Building the Kantorovich potential of three electrons on 8 sites of a simple cubic lattice

A finite lattice model has three electrons, at most one per site. The sites are A (0,0,0), B (1,0,0), C (1,1,0), D (2,1,0), E (1,0,1), F (0,1,1), G (1,1,1), H (1,1,2). The screened pair energy 100 exp(−r/3)/r is rounded to w = 72, 44, 32, 26, 21, 18 at squared distances r² = 1, 2, 3, 4, 5, 6. The mean occupations are ρ = A 0.3, B 0.3, C 0.3, D 0.2, E 0.3, F 0.9, G 0.4, H 0.3. A plan is a mixture of configurations (lists of occupied sites) with these means, and V is the least mean repulsion of any plan. No quantum state with these occupations has less.

The pair energies are
   B  C  D  E  F  G  H
A 72 44 21 44 44 32 18
B    72 44 72 32 44 21
C       72 44 44 72 26
D          32 21 44 21
E             44 72 44
F                72 44
G                   72

Given any potential u on the sites, call a configuration's repulsion minus its sum of u its net energy. If c is the lowest of the 56 net energies, averaging gives V ≥ c + Σ u_i ρ_i. Start from the potential of ρ less the one unit of charge nearest the site (its own first), rounded: u = A 71, B 76, C 88, D 50, E 86, F 88, G 118, H 63. The lowest is ADG, with c = 97 − 71 − 50 − 118 = −142, so V ≥ −142 + 251.6 = 109.6.

If every lowest configuration has at most k electrons in a set S, but ρ(S) > k, raising u on S by δ gains δ(ρ(S) − k), until a fuller configuration ties. Each step scans many sets for an S with a large gain. It lists the configurations that are lowest, then one that ties with them soonest and its present net energy.
1. S = EFH has ρ = 1.5 but gets none from ADG. BFH has 2 there, at 97 − 76 − 88 − 63 = −130, so δ = 12/2 = 6. Now u = (71, 76, 88, 50, 92, 94, 118, 69), c = −142, V ≥ 118.6.
2. S = AF has ρ = 1.2 but gets 1 from ADG, BFH, CEF. AFG has 2 there, at 148 − 71 − 94 − 118 = −135, so δ = 7. Now u = (78, 76, 88, 50, 92, 101, 118, 69), c = −149, V ≥ 120.
3. S = CDFGH has ρ = 2.1 but gets 2 from ADG, AFG, BFH, CEF. CFH has 3 there, at 114 − 88 − 101 − 69 = −144, so δ = 5. Now u = (78, 76, 93, 55, 92, 106, 123, 74), c = −159, V ≥ 120.5.
4. S = DF has ρ = 1.1 but gets 1 from ADG, AFG, BFH, CEF, CFH. DEF has 2 there, at 97 − 55 − 92 − 106 = −156, so δ = 3. Now u = (78, 76, 93, 58, 92, 109, 123, 74), c = −162, V ≥ 120.8.
5. S = BCDFG has ρ = 2.1 but gets 2 from ADG, AFG, BFH, CEF, CFH, DEF. BFG has 3 there, at 148 − 76 − 109 − 123 = −160, so δ = 2. Now u = (78, 78, 95, 60, 92, 111, 125, 74), c = −166, V ≥ 121.

The lowest configurations can now be mixed into ρ, and such a plan attains the bound:
probability | configuration | repulsion | sum of u
0.2 | AFG | 44 + 32 + 72 = 148 | 314
0.2 | BFH | 32 + 21 + 44 = 97 | 263
0.2 | CEF | 44 + 44 + 44 = 132 | 298
0.1 | ADG | 21 + 32 + 44 = 97 | 263
0.1 | BFG | 32 + 44 + 72 = 148 | 314
0.1 | CFH | 44 + 26 + 44 = 114 | 280
0.1 | DEF | 32 + 21 + 44 = 97 | 263
Hence V = 0.2·148 + 0.2·97 + 0.2·132 + 0.1·97 + 0.1·148 + 0.1·114 + 0.1·97 = 121, which is 55.95 below the mean field, Σ_{i<j} w_ij ρ_i ρ_j = 176.95. Relative to that 55.95, the gap was 20% initially, 4.3% after step 1, 0.89% after step 3 and 0.36% after step 4.

An error in the potential leaves the bound valid, at this price:
change | a lowest configuration | change in c | change in Σ u_i ρ_i | loss
u_F + 5 | AFG | −5 | 4.5 | 0.5
u_F − 5 | ADG | 0 | −4.5 | 4.5
u_A + 5 | ADG | −5 | 1.5 | 3.5
u_A − 5 | BFG | 0 | −1.5 | 1.5
u_C + 5 | CEF | −5 | 1.5 | 3.5
u_C − 5 | ADG | 0 | −1.5 | 1.5
u_H + 5 | BFH | −5 | 1.5 | 3.5
u_H − 5 | ADG | 0 | −1.5 | 1.5